Bose–Hubbard model on the kagome lattice at filling 1

Each site of the infinite kagome lattice (corner-sharing triangles) holds any number of bosons, n = b†b. A site has 4 neighbours.
H = −Σ_⟨ij⟩ K_ij + Σ u_i, with K_ij = b_i†b_j + h.c. and u = 20n(n − 1).
Bound e, the lowest energy per site at mean density ⟨n⟩ = 1.

Bounds and percentage ranges are rounded outwards (lower ends down, upper ends up). Gaps and other percentages come from the printed numbers.

Anderson's bound writes H as a sum of overlapping cluster Hamiltonians h, each at least its lowest level. A chemical potential handles the density: replacing u by v = u − 2.5n shifts e by −2.5. Each h conserves N = Σ n, so small N can be diagonalized (levels at or near the minimum are rounded down, to certified floors). For the tail of large N, h is bounded by a sum of one-site floors, since ±K_ij ≤ n_i + n_j.
A bond has h = −K₁₂ + ¼(v₁ + v₂). On |1, 1⟩, |2, 0⟩ (symmetrized) it is [−5/4, −2; −2, 35/4]. For N = 0…2 the lowest levels are 0, −1.625, −1.6352. For whole n the floor is 5n² − 6.625n ≥ 8n − 9.625 on each end, so h ≥ 8N − 19.25, which is at least 4.75 from N = 3 on. So e ≥ 2.5 + 2 × (−1.6352) ≥ −0.771.

For the star of bonds around a site, let h be 0.85u − 15.61n at the centre, plus the mean of 0.15u − 0.54n − 2K over its 4 neighbours. For N = 0…9 the lowest levels are 0, −15.674, −15.976, −16.204, −16.351, −16.4046, −15.335, −14.114, −12.74, −11.186. For whole n the floor is 17n² − 34.61n ≥ 2n − 19.61 on the centre and 0.75n² − 1.385n ≥ 2n − 3.77 on each of 4 tips, so h ≥ 2N − 34.69, which is at least −14.69 from N = 10 on. The stars add up to H with u replaced by u − 16.15n, so e ≥ 16.15 − 16.4046 ≥ −0.255.

Trial states bound e from above. The best Gutzwiller product of one-site states that was found has n = 1. On-site energy 0 and hopping 0 give e ≤ 0.000. Products of clusters of 2 sites, holding 1/4 of the bonds, give −0.049. Those of 3 sites, holding 1/2 of the bonds, give −0.107. A pair gas starts from n = 1 everywhere, with energy 0. Exciting a bond to (|2, 0⟩ + |0, 2⟩)/√2 costs Δ = 40, with matrix element τ = 2. Let ψ be the square root of a distribution that excites disjoint bonds with weight y² each, y = 0.049. As ψ ≥ 0 and no off-diagonal element of H is positive, other hops can be dropped, and a bond that is excited with probability w adds at most w(Δ − 2τ/y). The monomer–dimer recursion gives w ≥ 0.002361. With 2 bonds per site that adds at most −0.196, so e ≤ −0.196.

In the table, a cluster's bonds first have equal weights within a class, each with its share of its ends. Then each u, n and bond gets its own weight. The chemical potential is optimized for every entry. Sectors up to the listed N are certified one by one, on symmetric states, which hold the lowest level by Perron–Frobenius. A double star is a bond and every bond that touches it. A star's rim is the bonds among its tips. 'With all neighbours' adds every adjacent site, and all bonds among them. An asterisk means that the tail's floor is reached, so a higher N could do better. Gaps from the reweighted bounds to −0.196 are relative to T = 0.385, the size of the retained hopping energy in the pair gas.
clusters | sites | N ≤ | states in the largest sector | e ≥ (equal) | e ≥ (reweighted) | gap | seconds
bonds | 2 | 24 | 13 | −0.771 | −0.771 | 149% | 0.07
triangles | 3 | 6 | 7 | −0.455 | −0.455 | 67% | 0.04
stars | 5 | 9 | 71 | −0.331 | −0.255 | 15% | 0.1
stars with their rims | 5 | 9 | 127 | −0.348 | −0.255 | 15% | 0.2
double stars | 7 | 15 | 9176 | −0.302 | −0.236 | 10% | 4
bonds with all neighbours | 7 | 15 | 9176 | −0.321 | −0.236 | 10% | 4
triangles with all neighbours | 9 | 19 | 74856 | −0.314 | −0.225* | 7.5% | 76

For the triangles with all neighbours, leaving the weights of n, of u or of the bonds unoptimized gives −0.271, −0.295 or −0.314. With all weights free, also making equivalent sites agree on every P(n) up to n = 4 adds nothing visible. Thus −0.225 ≤ e ≤ −0.196, and the Gutzwiller bound is too high by 50% to 59% of T.

With the hopping scaled by s, using reweighted stars:
s | e ≥ | Gutzwiller e ≤ | its largest |⟨b⟩|
1/4 | −0.014 | 0.000 | 0
1/2 | −0.057 | 0.000 | 0
3/4 | −0.135 | 0.000 | 0
5/4 | −0.424 | 0.000 | 0
3/2 | −0.648 | 0.000 | 0
2 | −1.287 | −0.134 | 0.47
As e is concave in s, the true hopping energy at s = 1 is at least (−0.648 + 0.196)/0.5 = −0.904 and at most (−0.196 + 0.057)/0.5 = −0.278.